Enclosing the natural occupation numbers of chlorocarbene

Chlorocarbene, HCCl, lies in the yz plane, with z pointing from C to Cl and H on the +y side. It has C–H = 1.12 Å, C–Cl = 1.71 Å and ∠HCCl = 102°. Ĥ is the Coulomb Hamiltonian of 12 electrons (12 more are frozen) in 9 orbitals: 6a′² 7a′² 8a′² 9a′² 2a″² 10a′² of Hartree–Fock (RHF) in cc-pVDZ, and the 3 virtual combinations closest to the STO-3G space. Its rounded integrals define a finite-basis problem, not the continuum one. Energies are in mEh, with totals counted from E(RHF) = −497.827 Eh. The Fock levels are 6a′ −1174 (76% on Cl), 7a′ −846 (46% on C), 8a′ −602 (48% on Cl), 9a′ −515 (70% on Cl), 2a″ −508 (91% on Cl), 10a′ −386 (60% on C), 3a″ 135 (91% on C), 11a′ 370 (61% on C) and 12a′ 564 (53% on H). Percentages are uncertified weights of orbitals on atoms and, below, of vectors in excitations i → a of the RHF determinant (only the largest are listed).

ψ is the lowest of 1316 ¹A′ states (in Cs), and n₁ ≥ … ≥ n₉ are the eigenvalues of its spin-summed one-electron density matrix. Given sharp floors L under its energy and β under the next level, bound them from the energies E and occupations of trial states φ: the normalized Møller–Plesset wavefunctions through a given order. Bounds are rounded outwards. Widths are taken from the printed bounds; other table entries, intermediate steps and diagnostics use unrounded values.

As an exception, sums of occupations come from their rounded bounds. The margin (±) from Weyl's inequality is rounded up.

The second ¹A′ level (63% 10a′² → 3a″²), rounded down, is β = 222. A verified Cholesky factorization of Ĥ − β plus a rank-one term proves that only ψ lies below it (this step needs the whole matrix, and is not timed below). A converged Temple bound gives L ≈ −66.2861. By Eckart, the angle between φ and ψ has sin²θ ≤ (E − L)/(β − L). Half of any orbital's occupation is a probability, sin²α, and no measurement separates two states by more than their angle, so α moves by at most θ. By min–max this holds for each n_k.

Order 2 lies 3.0291 above L, so θ ≤ arcsin √(3.0291/288.286) ≈ 0.1027. Its n₇ = 0.0302 has α = 0.1231, so ψ's lies between 2 sin²(0.1231 − θ) and 2 sin²(0.1231 + θ), in [0.0008, 0.1003]. Its n₆ = 1.9741 has α = 1.4567, so ψ's lies between 2 sin²(1.4567 − θ) and 2 sin²(1.4567 + θ), in [1.907, 2]. Weyl's inequality with the trace distance gives only n₇ = 0.0302 ± 0.206, which does not even prove it positive. The last column divides by the uncertified true n₇ = 0.0594.
φ | dimension | ms to find φ | E − L | θ ≤ | true θ (uncertified) | n₆ of φ | of ψ | n₇ of φ | of ψ | width/n₇
RHF | 1 | <0.1 | 66.3 | 0.501 | 0.25 | 2 | [1.540, 2] | 0 | [0, 0.460] | 7.7
order 1 | 106 | 1 | 11.5 | 0.202 | 0.13 | 1.9841 | [1.836, 2] | 0.0181 | [0, 0.171] | 2.9
order 2 | 891 | 2 | 3.03 | 0.103 | 0.072 | 1.9741 | [1.907, 2] | 0.0302 | [0.0008, 0.1003] | 1.7
order 3 | 1316 | 4 | 0.972 | 0.0582 | 0.044 | 1.9657 | [1.929, 1.990] | 0.0421 | [0.015, 0.082] | 1.1
order 4 | 1316 | 5 | 0.350 | 0.0349 | 0.027 | 1.9604 | [1.938, 1.978] | 0.0478 | [0.028, 0.072] | 0.74
order 6 | 1316 | 7 | 0.0556 | 0.0139 | 0.011 | 1.9547 | [1.946, 1.963] | 0.0547 | [0.045, 0.065] | 0.34
order 8 | 1316 | 9 | 0.0113 | 0.00628 | 0.0052 | 1.9524 | [1.9484, 1.9562] | 0.0574 | [0.0532, 0.0617] | 0.14

With order 8's θ ≤ 0.00628:
occupation | φ's natural orbital | in φ | α | in ψ
n₁ | 30% 9a′ | 1.9995 | 1.5546 | [1.99899, 1.99981]
n₂ | 52% 6a′ | 1.9994 | 1.5541 | [1.99894, 1.99979]
n₃ | 100% 2a″ | 1.9818 | 1.4752 | [1.9793, 1.9841]
n₄ | 74% 7a′ | 1.9783 | 1.4666 | [1.9756, 1.9809]
n₅ | 76% 8a′ | 1.9730 | 1.4544 | [1.9700, 1.9759]
n₆ | 64% 10a′ | 1.9524 | 1.4158 | [1.9484, 1.9562]
n₇ | 100% 3a″ | 0.0574 | 0.1702 | [0.0532, 0.0617]
n₈ | 98% 11a′ | 0.0337 | 0.1301 | [0.0305, 0.0370]
n₉ | 98% 12a′ | 0.0245 | 0.1109 | [0.0218, 0.0274]

The weak occupations, from n₇ on, add up to [0.105, 0.127], while 12 less the others gives [0.103, 0.129]. Between 0.02 and 1.98, a common rule for choosing active orbitals, lie n₅ to n₉, and n₃ and n₄ remain undecided. Lowering L by 0.1 would widen n₇ to [0.045, 0.072], by 1 to [0.024, 0.104] and by 10 to [0, 0.241].

Varying C–Cl, with new orbitals, order 8 gives:
C–Cl | E − L | β − L | θ ≤ | n₆ of φ | of ψ | n₇ of φ | of ψ
1.50 Å | 0.00590 | 303 | 0.00442 | 1.9637 (10a′) | [1.9613, 1.9661] | 0.0503 (3a″) | [0.0475, 0.0532]
1.71 Å | 0.0113 | 288 | 0.00628 | 1.9524 (10a′) | [1.9484, 1.9562] | 0.0574 (3a″) | [0.0532, 0.0617]
2.00 Å | 0.354 | 210 | 0.0411 | 1.9343 (10a′) | [1.901, 1.961] | 0.0630 (3a″) | [0.037, 0.095]
2.30 Å | 17.1 | 146 | 0.350 | 1.9025 (9a′) | [1.413, 2] | 0.0999 (11a′) | [0, 0.592]
2.70 Å | – | – | no bound | – | – | – | –